Energy bounds for the spin-½ XX chain with period-doubling bonds

An infinite chain has spins Sₙ of length ½ (ħ = 1). A bond of type A adds SˣₙSˣₙ₊₁ + SʸₙSʸₙ₊₁ to H, and one of type B adds 0.25 (SˣₙSˣₙ₊₁ + SʸₙSʸₙ₊₁). The letters are those of the infinite word that A → AB, B → AA generates. Bound the ground-state energy per site, e.

Bounds are rounded outwards (lower ones down, upper ones up). Gaps come from the printed bounds.

The word begins ABAAABABABAAABAAABAAABAB. The letter counts transform by [[1, 2], [1, 0]], with leading eigenvalue 2, so A and B have frequencies 2/3 and 1/3. Counting longer words in the substituted ones gives theirs likewise. Share each term equally among the windows of three spins that hold it. H is the sum of the windows' operators, so e is at least the mean of their lowest levels.

bonds | frequency | operator | lowest level
AA | 1/3 | 0.5 (Sˣ₁Sˣ₂ + Sʸ₁Sʸ₂) + 0.5 (Sˣ₂Sˣ₃ + Sʸ₂Sʸ₃) | −√2/4 ≈ −0.3536
AB | 1/3 | 0.5 (Sˣ₁Sˣ₂ + Sʸ₁Sʸ₂) + 0.125 (Sˣ₂Sˣ₃ + Sʸ₂Sʸ₃) | −√17/16 ≈ −0.2577
BA | 1/3 | 0.125 (Sˣ₁Sˣ₂ + Sʸ₁Sʸ₂) + 0.5 (Sˣ₂Sˣ₃ + Sʸ₂Sʸ₃) | −√17/16 ≈ −0.2577

So e ≥ −0.2897.

On four spins equal shares give −0.2941. Shares may depend on the word, if they still add up along the chain. These optimized and rounded ones do better:

bonds | frequency | operator | lowest level
AAA | 1/6 | 0.3 (Sˣ₁Sˣ₂ + Sʸ₁Sʸ₂) + 0.4 (Sˣ₂Sˣ₃ + Sʸ₂Sʸ₃) + 0.3 (Sˣ₃Sˣ₄ + Sʸ₃Sʸ₄) | −√13/10 ≈ −0.3606
AAB | 1/6 | 0.3 (Sˣ₁Sˣ₂ + Sʸ₁Sʸ₂) + 0.7 (Sˣ₂Sˣ₃ + Sʸ₂Sʸ₃) + 0.15 (Sˣ₃Sˣ₄ + Sʸ₃Sʸ₄) | −√277/40 ≈ −0.4161
ABA | 1/3 | 0 | 0
BAA | 1/6 | 0.1 (Sˣ₁Sˣ₂ + Sʸ₁Sʸ₂) + 0.7 (Sˣ₂Sˣ₃ + Sʸ₂Sʸ₃) + 0.3 (Sˣ₃Sˣ₄ + Sʸ₃Sʸ₄) | −√65/20 ≈ −0.4031
BAB | 1/6 | 0.1 (Sˣ₁Sˣ₂ + Sʸ₁Sʸ₂) + Sˣ₂Sˣ₃ + Sʸ₂Sʸ₃ + 0.15 (Sˣ₃Sˣ₄ + Sʸ₃Sʸ₄) | −√17/8 ≈ −0.5154

So e ≥ −0.2826.

On five spins equal shares give −0.2817. These optimized and rounded ones do better:

bonds | frequency | operator | lowest level
AAAB | 1/6 | 0.3 (Sˣ₁Sˣ₂ + Sʸ₁Sʸ₂) + 0.48 (Sˣ₂Sˣ₃ + Sʸ₂Sʸ₃) + 0.64 (Sˣ₃Sˣ₄ + Sʸ₃Sʸ₄) + 0.11 (Sˣ₄Sˣ₅ + Sʸ₄Sʸ₅) | −0.5352
AABA | 1/6 | 0.02 (Sˣ₁Sˣ₂ + Sʸ₁Sʸ₂) + 0.04 (Sˣ₂Sˣ₃ + Sʸ₂Sʸ₃) + 0.02 (Sˣ₃Sˣ₄ + Sʸ₃Sʸ₄) + 0.02 (Sˣ₄Sˣ₅ + Sʸ₄Sʸ₅) | −(1 + √6)/100 ≈ −0.0345
ABAA | 1/6 | 0.02 (Sˣ₁Sˣ₂ + Sʸ₁Sʸ₂) + 0.04 (Sˣ₃Sˣ₄ + Sʸ₃Sʸ₄) + 0.02 (Sˣ₄Sˣ₅ + Sʸ₄Sʸ₅) | −(1 + √5)/100 ≈ −0.0324
ABAB | 1/6 | 0.02 (Sˣ₁Sˣ₂ + Sʸ₁Sʸ₂) + 0.06 (Sˣ₂Sˣ₃ + Sʸ₂Sʸ₃) + 0.48 (Sˣ₃Sˣ₄ + Sʸ₃Sʸ₄) + 0.07 (Sˣ₄Sˣ₅ + Sʸ₄Sʸ₅) | −0.2552
BAAA | 1/6 | 0.12 (Sˣ₁Sˣ₂ + Sʸ₁Sʸ₂) + 0.64 (Sˣ₂Sˣ₃ + Sʸ₂Sʸ₃) + 0.48 (Sˣ₃Sˣ₄ + Sʸ₃Sʸ₄) + 0.3 (Sˣ₄Sˣ₅ + Sʸ₄Sʸ₅) | −0.5366
BABA | 1/6 | 0.06 (Sˣ₁Sˣ₂ + Sʸ₁Sʸ₂) + 0.48 (Sˣ₂Sˣ₃ + Sʸ₂Sʸ₃) + 0.06 (Sˣ₃Sˣ₄ + Sʸ₃Sʸ₄) + 0.02 (Sˣ₄Sˣ₅ + Sʸ₄Sʸ₅) | −0.2543

So e ≥ −0.2747.

From above, cut the chain into blocks in symmetrized ground states, so that cut bonds average to zero. For example, open blocks have ground energies −0.500 for A, −0.125 for B, −1.118 for AAA, −0.800 for AAB, −1.008 for ABA and −0.559 for BAB. Optimized cuts give e ≤ −0.24999 for blocks of up to 2 spins, −0.2703 for 4, −0.2708 for 6, −0.2714 for 8, −0.2714 for 10, −0.2718 for 12 and −0.2718 for 14. With up to six, the main blocks are ABAAA (38% of the spins), AAABA (37%) and AAA (17%). After 10 substitutions A and B become blocks of 1024 and 1024 spins that tile the chain with the frequencies of A and B. On them, matrix-product states of bond dimension 16 have energies of at most −279.04 and −279.04, so the mean energy over the mean length gives e ≤ −0.27250.

In the optimized lower bounds below, each window may pass to the next any operator on their common spins, which can beat the shares printed above. A gap is the distance to −0.27250, as a fraction of |e| ≈ 0.27250.

spins | words | equal shares | gap | optimized | gap | time
3 | 3 | −0.2897 | 6.3% | −0.2897 | 6.3% | 0.2 s
4 | 5 | −0.2941 | 7.9% | −0.2825 | 3.7% | 0.4 s
5 | 6 | −0.2817 | 3.4% | −0.2745 | 0.73% | 0.8 s
6 | 8 | −0.2825 | 3.7% | −0.2743 | 0.66% | 2 s
7 | 10 | −0.2788 | 2.3% | −0.27312 | 0.23% | 23 s

Hence −0.27312 ≤ e ≤ −0.27250. The lower bound comes from the optimized windows of seven spins in this table, by a separate certificate that is not printed.